Counting the bound states of a sech-type well in two-dimensional hyperbolic space

(a) A particle in two-dimensional hyperbolic space of curvature −1 has H = −∇² + V with V = −4 sech²r + sech⁴r (ħ²/2m = 1), where r is the distance from a fixed point. How many levels E₀ < E₁ < … lie below the continuum among radial states? Also enclose the highest of them.
(b) As in (a), with V = −12 sech²r + sech⁴r.
(c) As in (a), with V = −20 sech²r + sech⁴r.

Bounds are rounded outwards (lower ones down, upper ones up). Gaps and percentages come from the rounded numbers as printed.

(a) All levels below are those among radial states. Here ∇²ψ = ψ″ + ψ′ coth r, with weight sinh r. Put y = sech²r ∈ (0, 1], so that y′ = −2y tanh r, tanh²r = 1 − y and V = y² − 4y. The continuum starts at 1/4, which is also the min–max value of any level that doesn't exist.

The Pöschl–Teller potential V₀ = −6y has levels eₙ = 1/4 − (3/2 − 2n)² for n < 3/4, and a continuum from 1/4. Since
  V − V₀ = 2y + y² ≥ 0
min–max gives E₁ ≥ 1/4. So there is at most one level among radial states.

The state ψ = (sech r)^a has ⟨yⁿ⁺¹⟩/⟨yⁿ⟩ = (2a + 2n − 1)/(2a + 2n + 1), and kinetic energy 2a²/(2a + 1). So ⟨H⟩ = 2a²/(2a + 1) − 4(2a − 1)/(2a + 1) + (2a − 1)/(2a + 3), which has a minimum near a = 1.35, and a = 4/3 gives E₀ ≤ 32/33 − 20/11 + 5/17 = −311/561 < −0.5543. That is below 1/4, so the count among radial states is exactly one.

For real W(r), integrating ‖ψ′ + Wψ‖² by parts gives H = A†A + U, with A = d/dr + W and U = V + div W − W², where div W = W′ + W coth r. As A†A ≥ 0, E₀ ≥ inf U, and a number lies under U if the difference can be written with no negative term. With W = a tanh r, U = a − a² + (a² + a − 4)y + y², and inf U is largest near a = 1.33. For W = (4/3) tanh r,
  div W = 4/3 + 4y/3 and W² = 16/9 − 16y/9
  U = −4/9 − 8y/9 + y²
  U + 52/81 = 16/81 − 8y/9 + y² = (y − 4/9)² ≥ 0
so E₀ ≥ −52/81 > −0.6420.

So −0.6420 ≤ E₀ ≤ −0.5543, a gap of 11% of its binding energy (0.805). Numerically (uncertified) E₀ ≈ −0.55536. On the same scale the lower bound misses it by 11%, and the upper by 0.13%.

(b) Put y = sech²r ∈ (0, 1], so that y′ = −2y tanh r, tanh²r = 1 − y and V = y² − 12y.

The Pöschl–Teller potential V₀ = −20y has levels eₙ = 1/4 − (7/2 − 2n)² for n < 7/4, and a continuum from 1/4. Since
  V − V₀ = 8y + y² ≥ 0
min–max gives E₂ ≥ 1/4. So there are at most two levels among radial states.

Take φ = sech r and the orthogonal χ = (y − 1/3)φ. Matrix elements are taken as (g, Hh) = ∫(g′h′ + Vgh). Averaging over the normalized φ², ⟨yⁿ⁺¹⟩/⟨yⁿ⟩ = (2n + 1)/(2n + 3), so ⟨y⟩ = 1/3, ⟨y²⟩ = 1/5, ⟨y³⟩ = 1/7 and ⟨y⁴⟩ = 1/9. Then
  (φ, Hφ) = ⟨1 − 13y + y²⟩ = 1 − 13/3 + 1/5 = −47/15
  (φ, Hχ) = ⟨−1/3 + 22y/3 − 46y²/3 + y³⟩ = −1/3 + 22/9 − 46/15 + 1/7 = −256/315
  (χ, Hχ) = ⟨1/9 − 31y/9 + 172y²/9 − 65y³/3 + y⁴⟩ = 1/9 − 31/27 + 172/45 − 65/21 + 1/9 = −188/945
  ‖χ‖² = ⟨1/9 − 2y/3 + y²⟩ = 1/9 − 2/9 + 1/5 = 4/45
The Ritz values solve (E + 47/15)(E + 47/21) = 16384/2205, so E₀ ≤ −94/35 − √((47/105)² + 16384/2205) < −5.448 and E₁ ≤ −94/35 + √((47/105)² + 16384/2205) < 0.077. That is below 1/4, so the count among radial states is exactly two.

The Pöschl–Teller potential V₀ = −7326y/625 has levels eₙ = 1/4 − (123/50 − 2n)² for n < 123/100, and a continuum from 1/4. Since
  V − V₀ + 9/400 = 9/400 − 174y/625 + y² = (y − 3/20)² + 27y/1250 ≥ 0
min–max gives E₁ ≥ 24/625 − 9/400 = 159/10000.

So 0.015 ≤ E₁ ≤ 0.077, a gap of 34% of its binding energy (0.182). Numerically (uncertified) E₁ ≈ 0.0685. On the same scale the lower bound misses it by 29%, and the upper by 4.7%.

(c) Put y = sech²r ∈ (0, 1], so that y′ = −2y tanh r, tanh²r = 1 − y and V = y² − 20y.

The Pöschl–Teller potential V₀ = −20y has levels eₙ = 1/4 − (7/2 − 2n)² for n < 7/4, and a continuum from 1/4. Since
  V − V₀ = y² ≥ 0
min–max gives E₂ ≥ 1/4. So there are at most two levels among radial states.

Take φ = sech²r and the orthogonal χ = (y − 3/5)φ. Averaging over the normalized φ², ⟨yⁿ⁺¹⟩/⟨yⁿ⟩ = (2n + 3)/(2n + 5), so ⟨y⟩ = 3/5, ⟨y²⟩ = 3/7, ⟨y³⟩ = 1/3 and ⟨y⁴⟩ = 3/11. Then
  (φ, Hφ) = ⟨4 − 24y + y²⟩ = 4 − 72/5 + 3/7 = −349/35
  (φ, Hχ) = ⟨−12/5 + 112y/5 − 143y²/5 + y³⟩ = −12/5 + 336/25 − 429/35 + 1/3 = −464/525
  (χ, Hχ) = ⟨36/25 − 456y/25 + 1249y²/25 − 186y³/5 + y⁴⟩ = 36/25 − 1368/125 + 3747/175 − 62/5 + 3/11 = −2116/9625
  ‖χ‖² = ⟨9/25 − 6y/5 + y²⟩ = 9/25 − 18/25 + 3/7 = 12/175
The Ritz values solve (E + 349/35)(E + 529/165) = 53824/4725, so E₀ ≤ −1522/231 − √((3907/1155)² + 53824/4725) < −11.367 and E₁ ≤ −1522/231 + √((3907/1155)² + 53824/4725) < −1.810. That is below 1/4, so the count among radial states is exactly two.

The Pöschl–Teller potential V₀ = −2773y/144 has levels eₙ = 1/4 − (41/12 − 2n)² for n < 41/24, and a continuum from 1/4. Since
  V − V₀ + 9/64 = 9/64 − 107y/144 + y² = (y − 3/8)² + y/144 ≥ 0
min–max gives E₁ ≥ −253/144 − 9/64 = −1093/576.

So −1.898 ≤ E₁ ≤ −1.810, a gap of 4.3% of its binding energy (2.07). Numerically (uncertified) E₁ ≈ −1.8172. On the same scale the lower bound misses it by 3.9%, and the upper by 0.35%.